Local energies of the spin-(1, ½) XXZ two-leg ladder with rhombic anisotropy

Each cell n ∈ ℤ has spins aₙ and bₙ of lengths 1 and ½ (ħ = 1), and

H = Σₙ [aˣₙaˣₙ₊₁ + aʸₙaʸₙ₊₁ + bˣₙbˣₙ₊₁ + bʸₙbʸₙ₊₁ + 0.5 (aᶻₙaᶻₙ₊₁ + bᶻₙbᶻₙ₊₁ + aˣₙbˣₙ + aʸₙbʸₙ) + 0.25 aᶻₙbᶻₙ − 0.1 [(aˣₙ)² − (aʸₙ)²]].

Bound the ground-state energy per cell, e, by Barta's inequality with Jastrow functions.

Bounds are rounded outwards (lower ones down, upper ones and ⟨H⟩ up). Gaps come from the printed bounds.

Turning a₁, b₂, a₃, b₄, … by π about z leaves no positive off-diagonal element. The ground state is then nonnegative, so for any ψ > 0, e is an average of the local energy Hψ/ψ per cell over configurations, and at least its minimum. For spins of length s and z component m, put ψ = φ Π √binomial(2s, s + m). A step from m to m ± 1 then contributes s ∓ m in place of a square root. A pattern lists the sites in the order a₁, b₁, a₂, … and repeats. In patterns, +, 0 and − are m = 1, 0 and −1.

For φ = 1 the local energy is 0.65 on +↑, −0.1 on +↓, −1.125 on 0↑, −0.475 on +↑+↓, −2.725 on +↑−↑, −3.1 on +↑−↓ and −3.85 on +↓−↑, and a search of all patterns finds nothing lower than −3.85.

For φ = Πₙ u^((aᶻₙ)²), lowering aᶻₙ and raising aᶻₙ₊₁ multiplies φ by u^(−2aᶻₙ + 2aᶻₙ₊₁ + 2); lowering bᶻₙ and raising bᶻₙ₊₁, by 1; lowering aᶻₙ and raising bᶻₙ, by u^(−2aᶻₙ + 1); lowering aᶻₙ twice, by 1 (with the values before the move).

pattern | local energy | at u = 4/3
+↑ | 0.65 | 0.6500
+↓ | 0.4 − 0.5u⁻¹ | 0.0250
0↑ | 0.125 − 0.25u − u² | −1.9861
+↑+↓ | −0.225 − 0.25u⁻¹ | −0.4125
+↑−↓ | −1.1 − 2u⁻² | −2.2250
+↓−↑ | −1.35 − 2u⁻² − 0.5u⁻¹ | −2.8500
0↑0↓ | −0.625 − 0.25u − u² | −2.7361

Each piece of the local energy depends on at most three consecutive spins, so a configuration is a path through overlapping words, and the lowest is a cycle. The table shows a few, including the lowest from a search of them all, the pattern +↓−↑, so e ≥ −2.85.

For φ = Πₙ u^((aᶻₙ)²) v^(2 aᶻₙbᶻₙ) w^(2 bᶻₙaᶻₙ₊₁), lowering aᶻₙ and raising aᶻₙ₊₁ multiplies φ by u^(−2aᶻₙ + 2aᶻₙ₊₁ + 2) v^(−2bᶻₙ + 2bᶻₙ₊₁) w^(−2bᶻₙ₋₁ + 2bᶻₙ); lowering bᶻₙ and raising bᶻₙ₊₁, by v^(−2aᶻₙ + 2aᶻₙ₊₁) w^(−2aᶻₙ₊₁ + 2aᶻₙ₊₂); lowering aᶻₙ and raising bᶻₙ, by u^(−2aᶻₙ + 1) v^(2aᶻₙ − 1) w^(−2bᶻₙ₋₁ + 2aᶻₙ₊₁); lowering aᶻₙ twice, by v^(−4bᶻₙ) w^(−4bᶻₙ₋₁).

pattern | local energy | at u = 13/10, v = 9/8, w = 19/16
+↑ | 0.75 − 0.1v⁻²w⁻² | 0.6940
+↓ | 0.5 − 0.5u⁻¹vw³ − 0.1v²w² | −0.4030
0↑ | 0.125 − 0.25uv⁻¹w − u² | −1.9081
+↑+↓ | −0.125 − 0.25u⁻¹vw − 0.05(v⁻²w² + v²w⁻²) | −0.4825
+↑−↓ | −0.5 − 2u⁻²v⁻²w² − 0.5v⁻⁴w⁴ − 0.1v⁻²w² | −2.5507
+↓−↑ | −0.75 − 2u⁻²v²w⁻² − 0.5(u⁻¹vw⁻³ + v⁴w⁻⁴) − 0.1v²w⁻² | −2.5630
0↑0↓ | −0.625 − 0.25uv⁻¹w⁻¹ − 0.5(u²v⁻²w² + u²v²w⁻²) | −2.5682

With words of five spins, the search finds no cycle below the pattern 0↑0↓, so e ≥ −2.5682.

For φ = Πₙ u^((aᶻₙ)²) v^(2 aᶻₙbᶻₙ) w^(aᶻₙaᶻₙ₊₁) t^(2 bᶻₙbᶻₙ₊₁), lowering aᶻₙ and raising aᶻₙ₊₁ multiplies φ by u^(−2aᶻₙ + 2aᶻₙ₊₁ + 2) v^(−2bᶻₙ + 2bᶻₙ₊₁) w^(−aᶻₙ₋₁ + aᶻₙ − aᶻₙ₊₁ + aᶻₙ₊₂ − 1); lowering bᶻₙ and raising bᶻₙ₊₁, by v^(−2aᶻₙ + 2aᶻₙ₊₁) t^(−2bᶻₙ₋₁ + 2bᶻₙ₊₂); lowering aᶻₙ and raising bᶻₙ, by u^(−2aᶻₙ + 1) v^(2aᶻₙ − 1) w^(−aᶻₙ₋₁ − aᶻₙ₊₁) t^(2bᶻₙ₋₁ + 2bᶻₙ₊₁); lowering aᶻₙ twice, by v^(−4bᶻₙ) w^(−2aᶻₙ₋₁ − 2aᶻₙ₊₁).

pattern | local energy | at u = 25/24, v = 17/18, w = 7/9, t = 9/11
+↑ | 0.75 − 0.1v⁻²w⁻⁴ | 0.4436
+↓ | 0.5 − 0.5u⁻¹vw⁻²t⁻² − 0.1v²w⁻⁴ | −0.8632
0↑ | 0.125 − 0.25uv⁻¹t⁻² − u²w⁻¹ | −1.6820
+↑+↓ | 0.375 − 0.25u⁻¹vw⁻²t² − 0.05(v⁻²w⁻⁴ + v²w⁻⁴) − 0.5t² | −0.4856
+↑−↓ | −0.5 − 2u⁻²v⁻²w³ − 0.5v⁻⁴t² − 0.1v⁻²w⁴ | −1.9340
+↓−↑ | −0.75 − 2u⁻²v²w³ − 0.5(u⁻¹vw²t² + v⁴t²) − 0.1v²w⁴ | −2.0061
0↑0↓ | −0.125 − 0.5(t² + u²v⁻²w⁻¹ + u²v²w⁻¹) − 0.25uv⁻¹t² | −2.0485
+↓+↓−↑−↑ | −0.125 − u⁻²v²w⁻¹ − 0.5u⁻¹v − 0.1v² − 0.25v⁴t⁻² | −2.0216
0↑0↑0↓0↓ | −0.25(t⁻² + uv⁻¹ + u²v⁻²w⁻¹ + u²v²w⁻¹) − 0.5u²w⁻¹ | −2.04884

With words of seven spins, the search finds no cycle below the pattern 0↑0↑0↓0↓, so e ≥ −2.0489.

A matrix-product state of bond dimension 32 gives e ≤ −1.809. Each row below optimizes one factor for every product of z components of its type and of even degree. Distances count places in the order above. The factors printed above were simplified, so a row of the same type can do better. A gap is the distance to −1.809 as a fraction of |e| ≈ 1.809.

products | factors | e ≥ | gap | some lowest patterns | ⟨H⟩ in ψ | time
one site | 1 | −2.80501 | 55% | +↓−↑, 0↑0↓ | −1.465 | 0.01 s
pairs, distance ≤ 1 | 3 | −2.563 | 42% | +↑−↓, +↓−↑, 0↑0↓ | −1.319 | 0.01 s
pairs, distance ≤ 2 | 5 | −2.006 | 11% | +↑−↓, +↓−↑, 0↑0↓ | −1.743 | 0.04 s
pairs, distance ≤ 3 | 7 | −1.999 | 11% | +↑−↓, +↓−↑, 0↑0↓ | −1.740 | 0.09 s
pairs, distance ≤ 4 | 9 | −1.970 | 8.9% | +↑−↓, +↓−↑, 0↑0↓ | −1.771 | 0.5 s
degree ≤ 4, distance ≤ 2 | 9 | −1.995 | 10% | +↑−↓, +↓−↑, 0↑0↓ | −1.745 | 0.05 s
degree ≤ 4, distance ≤ 3 | 19 | −1.982 | 9.6% | +↓−↑, 0↑0↓, +↑0↑−↓0↓ | −1.739 | 0.4 s

So local energies and that state give −1.970 ≤ e ≤ −1.809. The lower bound comes from the optimized factors of the row “pairs, distance ≤ 4”, by a separate certificate that is not printed. For comparison, locally translation-invariant density matrices on six spins give e ≥ −1.894 (0.3 s), a gap of 0.085, which is 1.9 times narrower than the 0.161 of local energies. Altogether, with those density matrices, −1.894 ≤ e ≤ −1.809.